Sum-rule bounds on the polarizability of AlSi⁺

AlSi⁺ has a bond of 3.13 Å, with z pointing from Al to Si. Ĥ is the Coulomb Hamiltonian of 6 electrons (20 more are frozen) in 6 orbitals: 7σ² 8σ² 9σ² of Hartree–Fock (RHF) in aug-cc-pVDZ, and the 3 virtual combinations spanning their coupled response to an electric field along x. Its rounded integrals define a finite-basis problem, not the continuum one. Energies are in Eh, with totals counted from E(RHF) = −530.502 Eh. The Fock levels are 7σ −0.770 (94% on Si), 8σ −0.595 (82% on Al), 9σ −0.442 (68% on Si), v₁ −0.191, v₂ −0.130 and v₃ 0.141. Percentages are uncertified weights of orbitals on atoms and, below, of vectors in excitations i → a of the RHF determinant (only the largest are listed).

ψ is the lowest of 92 ¹A₁ states (in C₂v). An excited state n, at ω above it, has strength s = |⟨n|X|ψ⟩|², where X sums the electrons' coordinates. Bound α_xx = 2Σs/ω in atomic units, from the sums m_k = Σsωᵏ, which are expectation values in ψ, and a sharp floor under ω. Bounds are rounded outwards. Widths are taken from the printed bounds; other table entries, intermediate steps and diagnostics use unrounded values.

X takes ψ into 83 excited ¹B₁ states, as 40% 8σ → v₂, 32% 7σ → v₁ and 16% 9σ → v₃. The lowest (90% 9σ → v₁) has ω ≥ Δ = 0.038. Both ψ and Δ come from an untimed diagonalization, and are then verified. The sums are m₀ = 6.97515, m₁ = 2.46395, m₂ = 0.912048 and m₃ = 0.347074. Putting every ω at Δ gives Unsöld's α_xx ≤ 2m₀/Δ = 13.950/0.038 ≈ 368. The mean is a₁ = m₁/m₀ = 0.35325, so by convexity α_xx ≥ 13.950/0.35325 ≈ 39.4. With the variance b₁² = m₂/m₀ − a₁² ≈ 0.00597, the worst case is a 2×2 matrix with elements a₁, b₁ and a* that has one level at Δ. That needs a* = 0.038 + 0.00597/(0.35325 − 0.038) ≈ 0.057, so α_xx ≤ 13.950/(0.35325 − 0.00597/0.05695) ≈ 56.2. From m₃ the true element is a₂ ≈ 0.2443, and 13.950/(0.35325 − 0.00597/0.2443) ≈ 42.4 is a lower bound again. In general the sums through m_2k fix k Lanczos steps, and α_xx = 2m₀/(a₁ − b₁²/(a₂ − b₂²/…)). As the derivatives of 1/ω alternate in sign, this is too low when cut off after a_k (Gauss), and too high when closed by the a* that puts a pole at Δ (Radau):
k | a_k | b_k | a* | α_xx ≥ | ≤ | width/middle
1 | 0.3532 | 0.07728 | 0.05695 | 39.4 | 56.2 | 35%
2 | 0.2443 | 0.1807 | 0.2123 | 42.4 | 48.6 | 14%
3 | 0.4714 | 0.3864 | 0.6143 | 43.7 | 47.5 | 8.3%
4 | 1.088 | 0.5827 | 0.7541 | 44.6 | 47.0 | 5.2%
5 | 1.069 | 0.4055 | 0.5609 | 45.5 | 46.8 | 2.8%
6 | 1.196 | 0.5965 | 0.5985 | 45.89 | 46.57 | 1.5%
7 | 0.8524 | 0.5094 | 1.060 | 46.18 | 46.54 | 0.78%
8 | 1.301 | 0.4162 | 0.7552 | 46.41 | 46.53 | 0.26%
9 | 1.212 | 0.4752 | 0.5324 | 46.473 | 46.517 | 0.095%

The 9 steps take 0.9 ms. At k = 2, Gauss puts the rounded strengths 1.478 at 0.204 and 5.497 at 0.393, and Radau 0.196 at 0.038, 4.694 at 0.325 and 2.085 at 0.447. The uncertified spectrum's main lines are 0.125 at 0.038 (90% 9σ → v₁), 2.39 at 0.311 (89% 8σ → v₂) and 3.41 at 0.407 (63% 9σ → v₃). Radau's pole at Δ gives 21% of its bound, and the real level 14% of α_xx. The upper side has 34% of the unrounded slack. The oscillator strengths sum to 2m₁ = 4.93, against 6 active electrons.

For comparison, coupled Hartree–Fock with all electrons and all of aug-cc-pVDZ gives α_xx = 55.8 (uncertified). At a frequency ν < 0.038, 2/ω becomes 1/(ω − ν) + 1/(ω + ν). At k = 9, the ν² coefficient of α_xx lies in [4701, 4907], and α_xx(ν) in:
ν | k = 1 | k = 2 | k = 9
0.011 | [39.5, 58.2] | [42.4, 49.6] | [47.086, 47.160]
0.023 | [39.6, 68.4] | [42.7, 54.8] | [50.14, 50.48]
0.034 | [39.8, 140.1] | [43.0, 90.5] | [66.7, 72.9]

Changing Al–Si from 3.13 Å, with new orbitals:
Al–Si | Δ | m₀ | a₁ | b₁ | α_xx at k = 1 | at k = 9
3.70 Å | 0.034 | 8.166 | 0.3369 | 0.0460 | [48.4, 57.3] | [49.5693, 49.5758]
4.20 Å | 0.030 | 8.363 | 0.3283 | 0.0456 | [50.9, 61.5] | [51.9475, 51.9501]
5.00 Å | 0.025 | 8.451 | 0.3227 | 0.0470 | [52.3, 66.5] | [54.0471, 54.0551]

So α_xx rises at each step from 3.13 Å to 5.00 Å.